Bottom of the lowest band, from local energies, in a body-centred tetragonal lattice with space group I4̄m2

A particle in the infinite continuum has H = −∇² + V, where

V = −0.8 C₁ + 0.5 C₂
C₁ = cos x cos z + cos y cos z
C₂ = cos x sin z − cos y sin z

The coordinates are the phases bᵢ·r of the conventional cell's reciprocal basis, so ∇² = ∂x² + ∂y² + 0.25∂z², with energies in units of ħ²b₁²/2m. Reciprocal vectors G = (h, j, l) have integer entries with h + j + l even, and |G|² = h² + j² + 0.25l². Bound the least energy E₀, which is measured from V's mean.

Bounds are rounded outwards (lower ones down, upper ones up). Percentages come from the printed numbers.

Term by term V ≥ −(0.8×2 + 0.5×2) = −2.6, and subdividing the cell proves V ≥ v = −1.61. To improve on E₀ ≥ −1.61, write H = (∇ + ∇S)†·(∇ + ∇S) + ε, with S real and periodic. Here ε = V + ∇²S − |∇S|² is the local energy of exp(−S). The first term is nonnegative and annihilates exp(−S), so min ε ≤ E₀ ≤ max ε (Barta).

Build S from C₁ and C₂. Each symmetrized wave C below has −∇²C = tC, so its coefficient in ∇Cᵢ·∇Cⱼ is that in CᵢCⱼ times (tᵢ + tⱼ − t)/2.

wave | t | size at most
C₁ | 1.25 | 2
C₂ | 1.25 | 2
C₃ = cos 2z | 1 | 1
C₄ = cos x cos y | 2 | 1
C₅ = cos x cos y cos 2z | 3 | 1
C₆ = cos 2x + cos 2y | 4 | 2
C₇ = cos 2x cos 2z + cos 2y cos 2z | 5 | 2
C₈ = cos 2x sin 2z − cos 2y sin 2z | 5 | 2

C₁² = 1/2 + (1/2) C₃ + C₄ + C₅ + (1/4) C₆ + (1/4) C₇, so |∇C₁|² = 5/8 + (3/8) C₃ + (1/4) C₄ − (1/4) C₅ − (3/16) C₆ − (5/16) C₇
C₁C₂ = (1/4) C₈, so ∇C₁·∇C₂ = −(5/16) C₈
C₂² = 1/2 − (1/2) C₃ − C₄ + C₅ + (1/4) C₆ − (1/4) C₇, so |∇C₂|² = 5/8 − (3/8) C₃ − (1/4) C₄ − (1/4) C₅ − (3/16) C₆ + (5/16) C₇

For S = s₁C₁ + s₂C₂, ε has mean −0.625 s₁² − 0.625 s₂², and its terms include C₁ times −0.8 − 1.25 s₁ and C₂ times 0.5 − 1.25 s₂.

The coefficients −0.64 and 0.4 would make ∇²S cancel V. Tuned for a term-by-term estimate, S = −0.4 C₁ + 0.4 C₂ gives
ε = −0.2 − 0.3 C₁ + 0.08 C₅ + 0.06 C₆ − 0.1 C₈.
The waves add up to at most 1.0000 in size, so E₀ ≥ −1.200.

Tuned for the true minimum, S = −0.46 C₁ + 0.23 C₂ gives
ε = −0.1653125 − 0.225 C₁ + 0.2125 C₂ − 0.0595125 C₃ − 0.039675 C₄ + 0.066125 C₅ + 0.04959375 C₆ + 0.04959375 C₇ − 0.066125 C₈.
Subdivision proves −0.543 ≤ ε ≤ 0.46 everywhere.

Since min ε is concave in S, it can be maximized numerically, and then proved by subdivision. The listed waves join S in order of their terms' sizes in the last ε above. The shortfall is measured from the upper end of −0.32346 ≤ E₀ ≤ −0.32345, which Ritz's method and a Schur complement give in 777 fully symmetric functions (the ground state is positive, so it has that symmetry).

waves in S | rounded coefficients of C₁, C₂ | E₀ ≥ | relative shortfall | time
C₁ and C₂ | −0.46, 0.23 | −0.543 | 68% | 47 ms
+ C₆, C₈ | −0.52, 0.28 | −0.464 | 43% | 83 ms
+ C₃, C₄, C₅, C₇ | −0.57, 0.29 | −0.372 | 15% | 0.7 s
+ 8 more from the previous row's ε | −0.61, 0.32 | −0.337 | 4.2% | 0.5 s
+ 16 more from the previous row's ε | −0.61, 0.34 | −0.3276 | 1.3% | 1.0 s

Add one wave to C₁ and C₂ and optimize again. C₃ with a rounded coefficient of −0.076 gives E₀ ≥ −0.478 (removing 30% of the shortfall), C₄ with 0.075 gives −0.533 (4.6%), C₅ with −0.060 gives −0.535 (3.6%), C₆ with 0.016 gives −0.471 (33%) and C₇ with 0.013 gives −0.453 (41%). C₈ removes little or nothing.

Second-order perturbation theory gives −0.8²×(1/2)/1.25 − 0.5²×(1/2)/1.25 ≈ −0.3560, which is provably too low, by about 10% of |E₀|.